Is there a bond in the 4fδu state of an electron and the charges 1.3 and 1.3?

An electron in ℝ³ has H = −½Δ − 1.3/r_A − 1.3/r_B in atomic units, with A and B fixed R apart. In ξ = (r_A+r_B)/R and η = (r_B−r_A)/R, the level that becomes 4f in the united atom, 4fδu, has axial angular momentum m = 2, no node in ξ and one node in η. With its energy E(R), does W = E + 1.69/R have a well, or dip under its limit at infinite R?

Bounds are rounded outwards (lower ones down, upper ones up), with R²E rounded down and distances after "good to" up. The percentage and the limit on t come from the printed numbers, and are rounded down.

At large R, 4fδu becomes the antisymmetric pair of n = 3 parabolic states with n₁ = 0, n₂ = 0, at −169/1800. There W ≈ −0.09389 + 39/(100R) + 360/(13R³) (uncertified), which repels at long range through the charges 1.3 and 0.3 of the fragments.

With E = −2p²/R², 2r_Ar_B(H−E) is the sum of X = −∂(ξ²−1)∂ + 4/(ξ²−1) + p²(ξ²−1) − 2.6Rξ on ξ > 1 and Y = −∂(1−η²)∂ + 4/(1−η²) + p²(1−η²) on |η| < 1. X's lowest eigenvalue α and Y's second β grow with p and cancel at the level, so 4fδu lies above a trial energy exactly when α + β > 0 there. On Laguerre and Legendre series, X and Y are diagonal plus a sum of squares. Dropping the squares beyond a cut gives exact floors under α and β, and zeroing the coefficients beyond it gives ceilings. At R = 37.4, cuts at N Laguerre and L Legendre terms of the right parity give:
N | L | W ≥ | W ≤ | above −169/1800?
2 | 2 | −0.1928 | −0.0762 | undecided
2 | 3 | −0.1059 | −0.0821 | undecided
2 | 4 | −0.0841 | −0.0830 | yes
3 | 5 | −0.0832 | −0.0831 | yes

By the virial theorem the product RE falls as R grows, with slope −⟨−½Δ⟩. So a floor under E at R keeps W ≥ −169/1800 inwards as far as (RE + 1.69)/(−169/1800). From R = 50:
E(50) ≥ −0.1198, so RW ≥ 50×(−0.1198) + 1.69 = −4.3, good to 45.8.
E(45.8) ≥ −0.1221, so RW ≥ 45.8×(−0.1221) + 1.69 = −3.90218, good to 41.6.
E(41.6) ≥ −0.1249, so RW ≥ 41.6×(−0.1249) + 1.69 = −3.50584, good to 37.4.
E(37.4) ≥ −0.129, so RW ≥ 37.4×(−0.129) + 1.69 = −3.1346, good to 33.4.
E(33.4) ≥ −0.133, so RW ≥ 33.4×(−0.133) + 1.69 = −2.7522, good to 29.4.
E(29.4) ≥ −0.138, so RW ≥ 29.4×(−0.138) + 1.69 = −2.3672, good to 25.3.
E(25.3) ≥ −0.145, so RW ≥ 25.3×(−0.145) + 1.69 = −1.9785, good to 21.1.
E(21.1) ≥ −0.154, so RW ≥ 21.1×(−0.154) + 1.69 = −1.5594, good to 16.7.
E(16.7) ≥ −0.166, so RW ≥ 16.7×(−0.166) + 1.69 = −1.0822, good to 11.6.
E(11.6) ≥ −0.184, so RW ≥ 11.6×(−0.184) + 1.69 = −0.4444, good to 4.8.
E(4.8) ≥ −0.208, so RW ≥ 4.8×(−0.208) + 1.69 = 0.6916, which isn't negative.
These 11 steps (60 ms) prove W ≥ −169/1800 for all R ≤ 50. They exclude neither a well above −169/1800 nor one beyond 50. The 0.39/R alone would allow steps of 0.39/(169/1800) ≈ 4.15; the first is 4.2, and the shortest but the last 4.

As the lowest level of its symmetry, 4fδu also has a concave R²E, since in lengths scaled by R it is the minimum of expectation values that are linear in R. So its chords are floors, and 5 of them (with coefficients shown rounded) do the same work:
0 to 5: R²E from 0 to −5.18, so W ≥ 0.654/R ≥ 0.13080
5 to 10: R²E from −5.18 to −18.98, so W ≥ 8.62/R² − 1.07/R ≥ −0.02080
10 to 20: R²E from −18.98 to −62.32, so W ≥ 24.36/R² − 2.644/R ≥ −0.07175
20 to 30: R²E from −62.32 to −122.94, so W ≥ 58.92/R² − 4.372/R ≥ −0.08111
30 to 50: R²E from −122.94 to −299.33, so W ≥ 141.645/R² − 7.1295/R ≥ −0.08972

At R = 37.4, E ≤ −0.12831 lies at least 0.0344 under −169/1800, which is at least 76.1% of the repulsion 1.69/37.4. Multiplying both charges by t and dividing R by t multiplies E by t² and the repulsion by t³, so 4fδu would dip under its limit for t < 0.761.